Slowest relaxation of a stirred mixture of 4 species

N particles react by
A + C ⇌ A + D, k = 2 forward, 1 back
A + C ⇌ 2B, k = 2 forward, 1 back
A + D ⇌ 2B, k = 1 forward, 1 back
B + C ⇌ B + D, k = 2 forward, 1 back
2C ⇌ C + D, k = 2 forward, 1 back
C + D ⇌ 2D, k = 2 forward, 1 back
at rates k·nn′/N, or k·n(n − 1)/N for like reactants. Bound the master equation's least nonzero decay rate Δ, over all compositions, as N → ∞.

All bounds are rounded outwards (lower ones down, upper ones up). The percentage width comes from the printed bounds.

Write dp/dt = −Hp/N. Detailed balance holds at A:B:C:D = 2:2:1:2, so H is similar to a sum of positive terms hᵢⱼ, one for each pair of particles. It conserves n(B) + 2n(C) + 2n(D). Two particles: H = [[4,−1,−2], [−2,2,−2], [−2,−1,4]] on AC,AD,BB; H = [[2,−1], [−2,1]] on BC,BD; H = [[4,−1,0], [−4,3,−2], [0,−2,2]] on CC,CD,DD; and H = 0 on any other pair. So a pair term has norm 6.

Upper bounds. The fractions obey a′ = −2ac − ad + 2b², b′ = 4ac + 2ad − 4b², c′ = −4ac + ad + b² − 2bc + bd − 2c² − cd + d², d′ = 2ac − 2ad + b² + 2bc − bd + 2c² + cd − d². Near an equilibrium, linear observables are eigenfunctions up to an error of order 1/√N, so each nonzero eigenvalue x of the linearized dynamics is at least Δ. Among the species present, its matrix is minus the Jacobian. For absent species it is instead minus the rate matrix of one such particle in that background, which counts as lost when a reaction leaves two of them. A search for equilibria with low x gave these examples. By composition A:B:C:D,
1:0:0:0 has [[0,0,0,0], [0,0,0,0], [0,0,4,−1], [0,0,−2,2]], x²(x² − 6x + 6) = 0, so Δ ≤ 3 − √3 ≤ 1.26795.
0:0:1:2 has [[4,0,0,0], [0,0,0,0], [0,0,6,−3], [0,0,−6,3]]/3, x²(3x − 4)(x − 3) = 0, so Δ ≤ 4/3.
1:6:18:36 has [[72,−24,2,1], [−144,48,−4,−2], [36,−12,124,−61], [36,−12,−122,62]]/61, x²(3721x² − 18666x + 22386) = 0, so Δ ≤ 1.984.
2:2:1:2 has [[4,−8,4,2], [−8,16,−8,−4], [2,−4,18,−7], [2,−4,−14,9]]/7, x²(49x² − 329x + 544) = 0, so Δ ≤ (47 − √33)/14 ≤ 2.947.
1:2:2:4 has [[8,−8,2,1], [−16,16,−4,−2], [4,−4,20,−9], [4,−4,−18,10]]/9, x²(81x² − 486x + 722) = 0, so Δ ≤ (27 − √7)/9 ≤ 2.707.

Lower bounds. H² sums products of pair terms that coincide (≥ 0), share one particle (T) or are disjoint (R ≥ 0). If T + tR ≥ κH for n particles and some fixed t, averaging over the n-subsets of N particles gives T + tR(n − 3)/(N − 3) ≥ κH(N − 2)/(n − 2). For large N the left side is at most H², so Δ ≥ κ/(n − 2). For n = 3, κ is the least generalized eigenvalue away from the zero mode. On the classes of connected states on which H acts:
AAC,AAD,ABB: H = [[8,−2,−2], [−4,4,−2], [−4,−2,4]], T = [[36,−12,−6], [−24,12,0], [−12,0,6]], κ² − 6κ + 6 = 0, κ = 3 − √3
ABC,ABD,BBB: H = [[6,−2,−6], [−4,3,−6], [−2,−1,12]], T = [[28,−5,−54], [−10,12,−42], [−18,−7,96]], 5κ² − 58κ + 143 = 0, κ = (29 − 3√14)/5
ACC,ACD,ADD,BBC,BBD: H = [[12,−2,0,−2,0], [−8,9,−4,−2,−2], [0,−4,6,0,−2], [−4,−1,0,8,−2], [0,−2,−2,−4,6]], T = [[104,−29,6,−22,8], [−116,72,−38,−2,−4], [24,−38,32,16,−8], [−44,−1,8,48,−20], [32,−4,−8,−40,24]], 35κ⁴ − 782κ³ + 5696κ² − 15062κ + 11328 = 0, κ = 1.240
BCC,BCD,BDD: H = [[8,−2,0], [−8,6,−4], [0,−4,4]], T = [[48,−18,6], [−72,42,−24], [24,−24,18]], (κ − 3)(2κ − 15) = 0, κ = 3
CCC,CCD,CDD,DDD: H = [[12,−2,0,0], [−12,10,−4,0], [0,−8,8,−6], [0,0,−4,6]], T = [[108,−30,6,0], [−180,102,−48,18], [72,−96,78,−54], [0,24,−36,36]], (κ − 3)(2κ − 15)(κ − 12) = 0, κ = 3
So Δ ≥ 1.24.
For n = 4, t = 1, κ is the least generalized eigenvalue away from the zero mode. On the worst classes of connected states on which H acts:
AAAC,AAAD,AABB: H = [[12,−3,−2], [−6,6,−2], [−6,−3,4]], T + R = [[108,−36,−12], [−72,36,0], [−36,0,12]], κ² − 12κ + 24 = 0, κ = 6 − 2√3
AACC,AACD,AADD,ABBC,ABBD,BBBB: H = [[20,−3,0,−2,0,0], [−12,15,−6,−2,−2,0], [0,−6,10,0,−2,0], [−8,−2,0,12,−3,−12], [0,−4,−4,−6,8,−12], [0,0,0,−2,−1,24]], T + R = [[344,−86,16,−44,12,24], [−344,232,−116,−10,−14,48], [64,−116,104,24,−16,24], [−176,−10,24,150,−34,−312], [96,−28,−32,−68,74,−264], [16,8,4,−52,−22,480]], κ = 3.491
ACCC,ACCD,ACDD,ADDD,BBCC,BBCD,BBDD: H = [[24,−3,0,0,−2,0,0], [−18,20,−6,0,−2,−2,0], [0,−12,16,−9,0,−2,−2], [0,0,−6,12,0,0,−2], [−6,−1,0,0,16,−3,0], [0,−4,−2,0,−12,13,−6], [0,0,−2,−3,0,−6,10]], T + R = [[516,−112,16,0,−60,12,0], [−672,430,−180,48,−4,−34,24], [192,−360,310,−204,48,−14,−8], [0,64,−136,156,0,24,−24], [−180,−2,12,0,240,−72,16], [144,−68,−14,36,−288,196,−112], [0,48,−8,−36,64,−112,104]], κ = 2.528
BCCC,BCCD,BCDD,BDDD: H = [[18,−3,0,0], [−18,15,−6,0], [0,−12,12,−9], [0,0,−6,9]], T + R = [[300,−82,16,0], [−492,282,−132,48], [192,−264,216,−150], [0,64,−100,102]], (κ − 6)(κ − 14)(κ − 22) = 0, κ = 6
CCCC,CCCD,CCDD,CDDD,DDDD: H = [[24,−3,0,0,0], [−24,21,−6,0,0], [0,−18,18,−9,0], [0,0,−12,15,−12], [0,0,0,−6,12]], T + R = [[528,−114,16,0,0], [−912,510,−196,48,0], [384,−588,444,−246,96], [0,192,−328,330,−264], [0,0,64,−132,168]], (κ − 6)(κ − 14)(κ − 22)(κ − 30) = 0, κ = 6
So Δ ≥ 1.26.

Lower bounds on Δ as n grows. Knabe's version uses only the n-particle gap ε and the pair term's norm, and the other columns are κ/(n − 2):
n | largest matrix | gap ε of H ≥ | Knabe (ε − 6)/(n − 2) | t = 0 | t = 1 | t = 100 | seconds
3 | 5 | 6 | none | 1.240 | 1.240 | 1.240 | 0.05
4 | 7 | 7.394 | 0.697 | 1.256 | 1.2642 | 1.26794 | 0.07
5 | 9 | 8.708 | 0.902 | 1.2656 | 1.26794 | 1.26794 | 0.07
7 | 15 | 11.28 | 1.056 | 1.26794 | 1.26794 | 1.26794 | 0.1
10 | 26 | 15.1 | 91/80 | 1.26794 | 1.26794 | 1.26794 | 0.2
15 | 51 | 21.46 | 1.18 | 1.26794 | 1.26794 | 1.26794 | 0.4
25 | 126 | 34.15 | 1.22 | 1.26794 | 1.26794 | 1.26794 | 2

So 1.26794 ≤ Δ ≤ 1.26795, a width of under 0.001% of the upper bound. A worst state (uncertified) at n = 25, t = 100 has mean composition 95:1:1:3%, against 100:0:0:0% for the best equilibrium above.